Ground-state bootstrap of coupled anharmonic modes

On the whole of ℝ³, with ħ = 1, H = ½(p_x² + p_y² + p_z²) + V and
  V = 0.5x² + x⁴ − 0.5y² + 0.5y⁴ + 0.5z² + z⁴ + 2x²y² − yz.
Bound the ground energy E₀ on both sides.

Bounds, including derived ones, are rounded outwards (lower ones down, upper ones up). Widths and growth factors come from the printed numbers, and keep two significant digits.

The ground state is invariant under x → −x and (y, z) → (−y, −z). The partial derivatives of V are
  V_x = 4x³ + 4xy² + x
  V_y = 4x²y + 2y³ − y − z
  V_z = 4z³ − y + z
Stationarity, ⟨[H, O]⟩ = 0, gives
  O = xp_x: ⟨p_x²⟩ = 4⟨x⁴⟩ + 4⟨x²y²⟩ + ⟨x²⟩
  O = yp_y: ⟨p_y²⟩ = 4⟨x²y²⟩ + 2⟨y⁴⟩ − ⟨y²⟩ − ⟨yz⟩
  O = zp_z: ⟨p_z²⟩ = 4⟨z⁴⟩ − ⟨yz⟩ + ⟨z²⟩
  O = yp_z − zp_y: −4⟨x²yz⟩ − 2⟨y³z⟩ + 4⟨yz³⟩ − ⟨y²⟩ + 2⟨yz⟩ + ⟨z²⟩ = 0
So E₀ = ⟨ε⟩, with ε = 3x⁴ + 6x²y² + 1.5y⁴ + 3z⁴ + x² − y² − 2yz + z².

Every state has ⟨O†O⟩ ≥ 0, and the ground state also has ⟨O†[H, O]⟩ ≥ 0, as O cannot lower its energy. For O = ∂_x + W, with a polynomial W, these are ⟨P⟩ ≥ 0 and ⟨N⟩ ≥ 0, where
  P = xV_x + W² − W_x, N = ½V_xx − 2WV_x + 0.5|∇W|², and likewise in the other variables.

From below:
  O = ∂_x + 2x: P₁ = 4x⁴ + 4x²y² + 5x² − 2
  O = ∂_y + 0.9y − 0.4z: P₂ = 4x²y² + 2y⁴ − 0.19y² − 1.72yz + 0.16z² − 0.9
  O = ∂_z − 0.4y + 1.5z: P₃ = 4z⁴ + 0.16y² − 2.2yz + 3.25z² − 1.5
  ε − 0.5P₁ − 0.5P₂ − 0.5P₃ = x⁴ + 2x²y² + 0.5y⁴ + z⁴ − 1.5x² − 0.985y² − 0.04yz − 0.705z² + 2.2
This equals 1.5 + 0.63x²y² + vᵀGv, where the positive pivots of G's Gaussian elimination show that it is a sum of squares:
  v = (z², yz, y², x², 1), G = [1, 0, −0.07, 0, −0.3525; 0, 0.14, 0, 0, −0.02; −0.07, 0, 0.5, 0.685, −0.4925; 0, 0, 0.685, 1, −0.75; −0.3525, −0.02, −0.4925, −0.75, 0.7], pivots ≈ 1.0, 0.14, 0.50, 0.052, 0.0099
Hence E₀ ≥ 1.5.

From above:
  O = ∂_x + 2.9x: N₄ = −23.2x⁴ − 23.2x²y² + 0.2x² + 2y² + 4.705
  O = ∂_y + 2.2y − 0.1z: N₅ = −17.6x²y² + 0.8x²yz − 8.8y⁴ + 0.4y³z + 2x² + 7.4y² + 4.2yz − 0.2z² + 1.925
  O = ∂_z − 0.1y + 2.7z: N₆ = 0.8yz³ − 21.6z⁴ − 0.2y² + 5.6yz + 0.6z² + 4.15
  −ε − 0.17N₄ − 0.21N₅ − 0.19N₆ = 0.944x⁴ + 1.64x²y² − 0.168x²yz + 0.348y⁴ − 0.084y³z − 0.152yz³ + 1.104z⁴ − 1.454x² − 0.856y² + 0.054yz − 1.072z² − 1.9926
This equals −2.92 + 0.52x²y² + vᵀGv:
  v = (z², yz, y², x², 1), G = [1.104, −0.076, −0.05, 0, −0.536; −0.076, 0.1, −0.042, −0.084, 0.027; −0.05, −0.042, 0.348, 0.56, −0.428; 0, −0.084, 0.56, 0.944, −0.727; −0.536, 0.027, −0.428, −0.727, 0.9274], pivots ≈ 1.1, 0.095, 0.32, 0.036, 0.021
Hence E₀ ≤ 2.92.

Give weight 1 to x, y and z and weight 2 to each momentum. Both conditions, for all O up to a total weight, and stationarity, for products of two such O, form a semidefinite program in the moments. Its least and greatest ⟨H⟩ bound E₀, and its duals are checked exactly. The width between the bounds is relative to the zero-point energy, E₀ − min V ≈ 2.43.

constraints | free moments | lower | upper | width | seconds
⟨V⟩ with position moments only | 13 | −0.3418 | none | — | 0.02
weight 2, without ⟨O†[H, O]⟩ ≥ 0 | 12 | 1.55 | none | — | 0.03
weight 2 (13 operators) | 12 | 1.55 | 2.82 | 0.52 | 0.04
weight 3 (32 operators) | 32 | 2.0854 | 2.162 | 0.032 | 0.2
weight 4 (71 operators) | 65 | 2.090699 | 2.09174 | 4.3×10⁻⁴ | 0.8
weight 5 (140 operators) | 129 | 2.09073394 | 2.0907362 | 9.3×10⁻⁷ | 7
weight 6 (259 operators) | 225 | 2.09073403 | 2.09073405 | 8.2×10⁻⁹ | 71

Trial states give E₀ ≤ 2.131 (Hartree product) and E₀ ≤ 2.09073404 (24 oscillator states a variable). The bootstrap's upper bound passes the first at weight 4.

With constraints left out at weight 4, each bound's distance from the opposite end of the best interval, [2.09073403, 2.09073404], grows by the factor in brackets:

restriction | lower | upper
momenta appear in no product | 2.076 (×420) | 2.73 (×640)
no product of two momenta | 2.09048 (×7.3) | 2.0921 (×1.4)
no O above weight 2 mixes three variables | 2.090696 (×1.1) | 2.0919 (×1.2)
⟨O†[H, O]⟩ ≥ 0 only to weight 3, stationarity kept | 2.0854 (×150) | 2.162 (×71)
no O of weight 4 acts on y | 2.0880 (×78) | 2.137 (×46)

The same constraints bound other means. The further columns are uncertified.

mean of | certified at weight 4 | a loose optimum at weight 2, without ⟨O†[H, O]⟩ ≥ 0 | Hartree product state
x² | [0.22587, 0.22627] | 0.26 | 0.22
y² | [0.3920, 0.3938] | 0.63 | 0.37
z² | [0.26701, 0.26750] | 0.37 | 0.26
x²y² | [0.07902, 0.07960] | 0 within 10⁻⁴ | 0.083
yz | [0.06205, 0.06277] | 0.17 | 0 within 10⁻⁴
x²z² | [0.06002, 0.06039] | 0.096 | 0.058
x⁴ | [0.14469, 0.14513] | 0.18 | 0.14
p_x² | [1.12261, 1.12346] | 0.98 | 1.12

The covariance of x² and y² is in [−0.0101, −0.0089], so they are anticorrelated. O = y + 0.37z − 0.07x²y − 0.07y³ has zero mean, ⟨O[H, O]⟩ ≤ 0.4817 and ⟨O²⟩ ≥ 0.406, so E₁ − E₀ ≤ 1.187 (diagonalization gives 1.178). The variance of x is at least 0.225, so the dipole sum rule makes its polarizability at least 4 × 0.225² ≥ 0.202.